Dicke model of 2 + 20 qubits

Qubits with Pauli matrices X, Y, Z form groups of N = 2 and 20, and Σₛ sums over group s. They couple to an untruncated mode through q = a + a† and yₛ = ΣₛXᵢ/√Nₛ. In units of a's quantum,
H = a†a + 0.125Σ₁Zᵢ + 2Σ₂Zᵢ + 0.5qy₁ + 0.6qy₂.
Enclose the ground energy E over all spin sectors, and ⟨q²⟩.

Bounds are rounded outwards (lower ones down, upper ones up), and product states' energies are rounded up. Gaps come from the printed numbers.

With |A|² = A†A, a†a = |a − a†|²/4 + q²/4 − 1/2, so the commuting coordinates x = (q, y₁, y₂) have the potential xᵀKx/4, with K = [1, 1, 1.2; 1, 0, 0; 1.2, 0, 0]. The qubits' splittings are Δ = 0.25, 4. If each group were an oscillator (Holstein–Primakoff), the squared frequencies would be the eigenvalues of diag(1, 0.25, 4)(K + diag(0, 0.25, 4)), so z³ − 17.0625z² + 11.0525z + 3.36 = 0 and z ≈ −0.225, 0.912, 16.4. A negative root means that ⟨X⟩ = 0 is unstable at large N, so there is no estimate. A product state with ⟨X⟩ = 0.987, 0.144, and each mode in its best Gaussian state, gives E ≤ −40.7990. Ritz's method on 1488 permutation-symmetric states about ⟨X⟩ = 0 gives E ≤ −40.8922, a gain of C ≈ 0.0932.

From below, subtract |A|²/4 for one operator A on each mode and each qubit, as if the ground state were a Gaussian in x.
For a: A = (a − a†) + 0.855q + 1.198y₁ + 0.251y₂. Its commutator leaves (0.855 − 1)/2 = −0.0725.
For a qubit of group 1: A = −icY + 1.248(X − y₁/√2) + (0.157q + 0.315y₁ − 0.01y₂)/√2. Its own X has the weight 1.248 + (0.315 − 1.248)/2 = 0.7815, so c = 0.25/0.7815 ≈ 0.31990 makes the commutator supply 0.125Z. In the sum over the group, Σ(X − y/√N)² = N − y² and its cross terms cancel, so the group costs 2(c² + 1.248²)/4 ≤ 0.83.
For a qubit of group 2: A = −icY + 2.013(X − y₂/√20) + (0.494q − 0.149y₁ + 1.997y₂)/√20. Its own X has the weight 2.013 + (1.997 − 2.013)/20 = 2.0122, so c = 4/2.0122 ≈ 1.987874, and the cost is 20(c² + 2.013²)/4 ≤ 40.0191.
Let W's rows be the linear forms in x that end each A. What is left of K is
K + diag(0, 1.248², 2.013²) − WᵀW = [0.00029, −0.000139, 0.000447; −0.000139, 0.000874, 0.000005; 0.000447, 0.000005, 0.001059].
That is positive semidefinite, with the nonzero pivots 2.9e-4, 8.1e-4, 3.1e-4, so E ≥ −0.0725 − 0.83 − 40.0191 = −40.9216.

With more digits, and with parts of W left out:
restriction | lower bound | gap/C | time
no x in the mode's A (adiabatic) | −41.300 | 4.4 | 20 ms
W diagonal | −42.436 | 17 | 20 ms
no q in the qubits' A | −41.240 | 3.7 | 20 ms
no y in the mode's A | −41.249 | 3.8 | 20 ms
no restriction | −40.9205 | 0.30 | 20 ms

Re-optimized squares give H + 0.05q² ≥ −40.6944 and H − 0.05q² ≥ −41.317. Subtracting E ≤ −40.8922 and dividing shows 3.956 ≤ ⟨q²⟩ ≤ 8.496 in the ground state, where a's vacuum has 1.

With one thing changed, and C taken afresh in each row:
change | product state's ⟨X⟩ | its energy | oscillator estimate | E | gap/C
mode–qubit couplings × 0.25 | 0, 0 | −40.250000 | −40.268382 | [−40.267823, −40.267783] | 0.0022
× 0.5 | 0.415, 0.011 | −40.2511 | unstable | [−40.3339, −40.3323] | 0.020
× 0.75 | 0.935, 0.062 | −40.396 | unstable | [−40.507, −40.493] | 0.14
× 1.5 | 0.999, 0.55 | −44.132 | unstable | [−44.317, −44.249] | 0.58
× 2 | 1, 0.848 | −56.781 | unstable | [−56.975, −56.834] | 2.7
each N × 4 | 0.987, 0.144 | −163.196 | unstable | [−163.300, −163.278] | 0.27
each N × 20 | 0.987, 0.144 | −815.980 | unstable | [−816.081, −816.062] | 0.23